Stability against breakup of d d π⁻ π⁻

Four point charges move in continuous three-dimensional space, with H = Σ pᵢ²/2mᵢ + Σᵢ<ⱼ qᵢqⱼ/rᵢⱼ and ħ = 1. Particles 1 to 4 are d, d, π⁻, π⁻, with charges +1, +1, −1, −1 and masses 17.75, 17.75, 1.321, 1.321 in muon masses, so that energies are in muonic hartree. Only Coulomb forces act, and nothing decays. E is the bottom of the spectrum, at zero total momentum, with identical particles symmetric in space. Labels such as 13 name groups of particles. Is there a bound state, and by how much?

All bounds are rounded outwards (lower ones down, upper ones up), with T and the required −V rounded up. Percentages come from the printed numbers and, except the first trial function's, are rounded down.

By the HVZ theorem the continuum starts at the lowest breakup into two fragments. A trial energy proves binding only against lower bounds on those. A fragment with no attraction counts as 0, and a pair with attraction −g/r and ν = 1/mᵢ + 1/mⱼ has −g²/(2ν). Triples are bounded below by a verified local energy (Barta) or by their pairs. Upper bounds come from Gaussians or from their own breakups. Rounded outwards:
13 (d π⁻), 14, 23, 24: g = 1, ν = 1/17.75 + 1/1.321, energy [−0.61475, −0.61474]
123 (d d π⁻), 124: [−0.68607, −0.68447], at least 11% below its pair 13
134 (d π⁻ π⁻), 234: [−0.64962, −0.64640], at least 5.1% below its pair 13

The breakups, up to symmetry, are:
fragments | their charges | energy
13 + 24 | 0, 0 | [−1.22950, −1.22948]
123 + 4 | +1, −1 | [−0.68607, −0.68447]
134 + 2 | −1, +1 | [−0.64962, −0.64640]
12 + 34 | +2, −2 | 0
The lowest is 13 + 24.

A first trial function is exp(−Σ aᵢⱼrᵢⱼ²), with a₁₃ = a₁₄ = a₂₃ = a₂₄ = 0.18 and the rest zero. Its kinetic energy is (3/2)Σaν ≈ (3/2)(4 × 0.18 × 0.8133) ≈ 0.878. Each ⟨1/r⟩ is √(8/(πΩ)), where Ω is the pair's resistance in a network of conductances aᵢⱼ: Ω₁₂ = 5.556, Ω₁₃ = Ω₁₄ = Ω₂₃ = Ω₂₄ = 4.167, Ω₃₄ = 5.556. The potential energy is 0.6770 − 4 × 0.7817 + 0.6770 ≈ −1.773. The total, about −0.895, is 27% short of −1.22950.

Sums of such Gaussians, symmetrized and with every aᵢⱼ locally optimized as a random search adds terms, under a growing cap on their widths, give in ball arithmetic the upper bounds U. Margins are relative, and rounded down.
Gaussians | U | margin below −1.22950 | seconds
1 | −1.156 | −5.98% | 0.03
3 | −1.288 | 4.75% | 0.1
8 | −1.325 | 7.76% | 0.4
20 | −1.33500 | 8.58% | 1.5
60 | −1.33613 | 8.67% | 4.2
200 | −1.33618 | 8.67% | 18

U first passes −1.22950 with three Gaussians. The system is bound, by at least 0.106. A separate comparison with the clamped-nuclei curve of H₂ gives E ≥ −1.4015, so the binding energy is at most 0.173.

In the last trial state (⟨1/r⟩ is rounded so as to raise the energy, and ⟨r⟩ is uncertified):
pairs | qᵢqⱼ | ⟨1/r⟩ | ⟨r⟩ | ⟨r⟩ of the pair alone
12 | +1 | 0.71330 | 1.60 | –
13, 14, 23, 24 | −1 | 1.0038 | 1.48 | 1.22
34 | +1 | 0.62981 | 2.04 | –
Its potential energy is thus V ≤ −2.6720, and its kinetic energy is found to be T ≤ 1.1491/m₁ + 1.1491/m₂ + 0.79704/m₃ + 0.79704/m₄. For other masses the same state, best dilated, gives E ≤ −V²/(4T). That proves binding if it's below each breakup whose fragments don't have opposite charges, since a 1/r tail binds any that do. For example:
change | T | E ≤ | those breakups ≥ | verdict
m₁ × 0.8 | 1.3524 | −1.3197 | −1.2191 (13 + 24) | bound
m₁ × 1.25 | 1.3233 | −1.3488 | −1.2382 (13 + 24) | bound
m₃ × 0.8 | 1.4871 | −1.2002 | −1.1135 (13 + 24) | bound
m₃ × 1.25 | 1.2156 | −1.4683 | −1.3702 (13 + 24) | bound
m₁ and m₂ × 0.8 | 1.3686 | −1.3041 | −1.2086 (13 + 24) | bound
m₁ and m₂ × 1.25 | 1.3104 | −1.3621 | −1.2468 (13 + 24) | bound
m₃ and m₄ × 0.8 | 1.6379 | −1.0897 | −0.9975 (13 + 24) | bound
m₃ and m₄ × 1.25 | 1.0949 | −1.6301 | −1.5108 (13 + 24) | bound
At the original masses it's enough that −V ≥ 2.5635 > √(4 × 1.3362 × 1.22950). The repulsions add up to at most 1.344 and can only raise thresholds, so they could all be 8.0% stronger.

Suppose that only one level of the trial state's symmetry lay below ρ = −1.22950, which isn't proved. With the state's variance of 0.00923 and ρ − U ≥ 0.106, Temple's inequality would give E ≥ −1.3361852 − 0.00923/0.106 ≥ −1.4233, no better than −1.4015. A further calculation, which weights the residual by the inverse kinetic energy (Lehmann and Goerisch), would give −1.3362151. Without the hypothesis, this shows only that some level lies between that value and ρ.